Ground-state bootstrap of a soft mode with two components

On the whole of ℝ², with ħ = 1, H = ½(p_x² + p_y²) + V and
  V = 2(x² + y²) + (x² + y²)² + 0.25(x² + y²)³ − 2(x + y).
Bound the ground energy E₀ on both sides.

Bounds, including derived ones, are rounded outwards (lower ones down, upper ones up). Widths and growth factors come from the printed numbers, and keep two significant digits.

Expanded, V = 0.25x⁶ + 0.75x⁴y² + 0.75x²y⁴ + 0.25y⁶ + x⁴ + 2x²y² + y⁴ + 2x² + 2y² − 2x − 2y. The ground state is invariant under (x, y) → (y, x). The partial derivatives of V are
  V_x = 1.5x⁵ + 3x³y² + 1.5xy⁴ + 4x³ + 4xy² + 4x − 2
  V_y = 1.5x⁴y + 3x²y³ + 1.5y⁵ + 4x²y + 4y³ + 4y − 2
Stationarity, ⟨[H, O]⟩ = 0, gives
  O = xp_x: ⟨p_x²⟩ = 1.5⟨x⁶⟩ + 3⟨x⁴y²⟩ + 1.5⟨x²y⁴⟩ + 4⟨x⁴⟩ + 4⟨x²y²⟩ + 4⟨x²⟩ − 2⟨x⟩
  O = p_x: 1.5⟨x⁵⟩ + 3⟨x³y²⟩ + 1.5⟨xy⁴⟩ + 4⟨x³⟩ + 4⟨xy²⟩ + 4⟨x⟩ − 2 = 0
So E₀ = ⟨ε⟩, with ε = x⁶ + 3x⁴y² + 3x²y⁴ + y⁶ + 3x⁴ + 6x²y² + 3y⁴ + 4x² + 4y² − 3x − 3y.

Every state has ⟨O†O⟩ ≥ 0, and the ground state also has ⟨O†[H, O]⟩ ≥ 0, as O cannot lower its energy. For O = ∂_x + W, with a polynomial W, these are ⟨P⟩ ≥ 0 and ⟨N⟩ ≥ 0, where
  P = xV_x + W² − W_x, N = ½V_xx − 2WV_x + 0.5|∇W|², and likewise in the other variables.

From below:
  O = ∂_x − 0.732 + 2.45x − 0.001y + 0.135x² + 0.107xy − 0.01y² + 0.484x³ − 0.069x²y + 0.486xy² + 0.075y³: P₁ = 1.734256x⁶ − 0.066792x⁵y + 3.475209x⁴y² + 0.005532x³y³ + 1.725846x²y⁴ + 0.0729xy⁵ + 0.005625y⁶ + 0.13068x⁵ + 0.084946x⁴y + 0.106774x³y² + 0.125634x²y³ + 0.00633xy⁴ − 0.0015y⁵ + 6.389825x⁴ − 0.310178x³y + 6.390287x²y² + 0.364388xy³ − 0.00005y⁴ − 0.047076x³ + 0.625046x²y − 0.760718xy² − 0.10978y³ + 8.35286x² − 0.023548xy − 0.471359y² − 5.8568x − 0.105536y − 1.914176
  O = ∂_y − 0.732 − 0.001x + 2.45y − 0.01x² + 0.107xy + 0.135y² + 0.075x³ + 0.486x²y − 0.069xy² + 0.484y³: P₂ = 0.005625x⁶ + 0.0729x⁵y + 1.725846x⁴y² + 0.005532x³y³ + 3.475209x²y⁴ − 0.066792xy⁵ + 1.734256y⁶ − 0.0015x⁵ + 0.00633x⁴y + 0.125634x³y² + 0.106774x²y³ + 0.084946xy⁴ + 0.13068y⁵ − 0.00005x⁴ + 0.364388x³y + 6.390287x²y² − 0.310178xy³ + 6.389825y⁴ − 0.10978x³ − 0.760718x²y + 0.625046xy² − 0.047076y³ − 0.471359x² − 0.023548xy + 8.35286y² − 0.105536x − 5.8568y − 1.914176
  ε − 0.499P₁ − 0.499P₂ = 0.131799381x⁶ − 0.003047892x⁵y + 0.404673555x⁴y² − 0.005520936x³y³ + 0.404673555x²y⁴ − 0.003047892xy⁵ + 0.131799381y⁶ − 0.06446082x⁵ − 0.045546724x⁴y − 0.115971592x³y² − 0.115971592x²y³ − 0.045546724xy⁴ − 0.06446082y⁵ − 0.188497725x⁴ − 0.02705079x³y − 0.377506426x²y² − 0.02705079xy³ − 0.188497725y⁴ + 0.078271144x³ + 0.067700328x²y + 0.067700328xy² + 0.078271144y³ + 0.067131001x² + 0.023500904xy + 0.067131001y² − 0.024794336x − 0.024794336y + 1.910347648
This is 1.906 plus a sum of squares, whose exact Gram matrix has size 9.
Hence E₀ ≥ 1.906.

From above:
  O = ∂_x + 3.2x + 0.1y + 0.1xy − 0.1y²: N₃ = −0.3x⁶y + 0.3x⁵y² − 0.6x⁴y³ + 0.6x³y⁴ − 0.3x²y⁵ + 0.3xy⁶ − 9.6x⁶ − 0.3x⁵y − 19.2x⁴y² − 0.6x³y³ − 9.6x²y⁴ − 0.3xy⁵ − 0.8x⁴y + 0.8x³y² − 0.8x²y³ + 0.8xy⁴ − 21.85x⁴ − 0.8x³y − 21.1x²y² − 0.8xy³ + 0.75y⁴ − 0.8x²y + 0.8xy² − 19.595x² − 0.42xy + 1.625y² + 12.81x + 0.7y + 7.125
  O = ∂_y + 0.1x + 3.2y − 0.1x² + 0.1xy: N₄ = 0.3x⁶y − 0.3x⁵y² + 0.6x⁴y³ − 0.6x³y⁴ + 0.3x²y⁵ − 0.3xy⁶ − 0.3x⁵y − 9.6x⁴y² − 0.6x³y³ − 19.2x²y⁴ − 0.3xy⁵ − 9.6y⁶ + 0.8x⁴y − 0.8x³y² + 0.8x²y³ − 0.8xy⁴ + 0.75x⁴ − 0.8x³y − 21.1x²y² − 0.8xy³ − 21.85y⁴ + 0.8x²y − 0.8xy² + 1.625x² − 0.42xy − 19.595y² + 0.7x + 12.81y + 7.125
  −ε − 0.17N₃ − 0.17N₄ − 0.12V_x − 0.12V_y = 0.632x⁶ + 0.102x⁵y + 1.896x⁴y² + 0.204x³y³ + 1.896x²y⁴ + 0.102xy⁵ + 0.632y⁶ − 0.18x⁵ − 0.18x⁴y − 0.36x³y² − 0.36x²y³ − 0.18xy⁴ − 0.18y⁵ + 0.587x⁴ + 0.272x³y + 1.174x²y² + 0.272xy³ + 0.587y⁴ − 0.48x³ − 0.48x²y − 0.48xy² − 0.48y³ − 0.9451x² + 0.1428xy − 0.9451y² + 0.2233x + 0.2233y − 1.9425
This is −2.3 plus a sum of squares, whose exact Gram matrix has size 9.
Hence E₀ ≤ 2.3.

Give weight 1 to x and y and weight 3 to each momentum. Both conditions, for all O up to a total weight, and stationarity, for products of two such O, form a semidefinite program in the moments. Its least and greatest ⟨H⟩ bound E₀, and its duals are checked exactly. The width between the bounds is relative to the zero-point energy, E₀ − min V ≈ 2.77.

constraints | free moments | lower | upper | width | seconds
⟨V⟩ with position moments only | 15 | −0.8530 | none | — | 0.02
weight 3, without ⟨O†[H, O]⟩ ≥ 0 | 14 | 1.907 | none | — | 0.03
weight 3 (12 operators) | 19 | 1.907 | 2.04 | 0.048 | 0.06
weight 4 (21 operators) | 34 | 1.9166 | 1.91937 | 0.0010 | 0.1
weight 5 (33 operators) | 52 | 1.919014 | 1.919040 | 9.4×10⁻⁶ | 0.4
weight 6 (51 operators) | 70 | 1.91902691 | 1.91902699 | 2.9×10⁻⁸ | 1

Trial states give E₀ ≤ 1.9275 (Hartree product) and E₀ ≤ 1.91902696 (44 oscillator states a variable). The bootstrap's upper bound passes the first at weight 4.

With constraints left out at weight 4, each bound's distance from the opposite end of the best interval, [1.91902691, 1.91902696], grows by the factor in brackets:

restriction | lower | upper
momenta appear in no product | 1.9112 (×3.2) | 2.04 (×350)
no O above weight 3 mixes variables | 1.9110 (×3.3) | 1.965 (×130)
⟨O†O⟩ only without momenta | 0.75 (×480) | 1.997 (×230)
⟨O†[H, O]⟩ ≥ 0 only to weight 3, stationarity kept | 1.9147 (×1.8) | 1.9202 (×3.4)
⟨O†O⟩ only to weight 3 | 1.908 (×4.5) | 1.971 (×150)

The same constraints bound other means. The further columns are uncertified.

mean of | certified at weight 4 | a loose optimum at weight 3, without ⟨O†[H, O]⟩ ≥ 0 | Hartree product state
x | [0.24464, 0.24510] | 0.25 | 0.24
x² | [0.22890, 0.22943] | 0.23 | 0.23
xy | [0.05438, 0.05487] | 0.054 | 0.059
x⁴ | [0.1397, 0.1420] | 0.15 | 0.14
p_x² | [1.4962, 1.4995] | 1.49 | 1.50

The covariance of x and y is in [−0.00570, −0.00497], so they are anticorrelated. O = x − y − 0.07x² + 0.07y² − 0.03x³ + 0.04x²y − 0.04xy² + 0.03y³ has zero mean, ⟨O[H, O]⟩ ≤ 0.8894 and ⟨O²⟩ ≥ 0.3108, so E₁ − E₀ ≤ 2.862 (diagonalization gives 2.848). The variance of x is at least 0.168, so the dipole sum rule makes its polarizability at least 4 × 0.168² ≥ 0.112.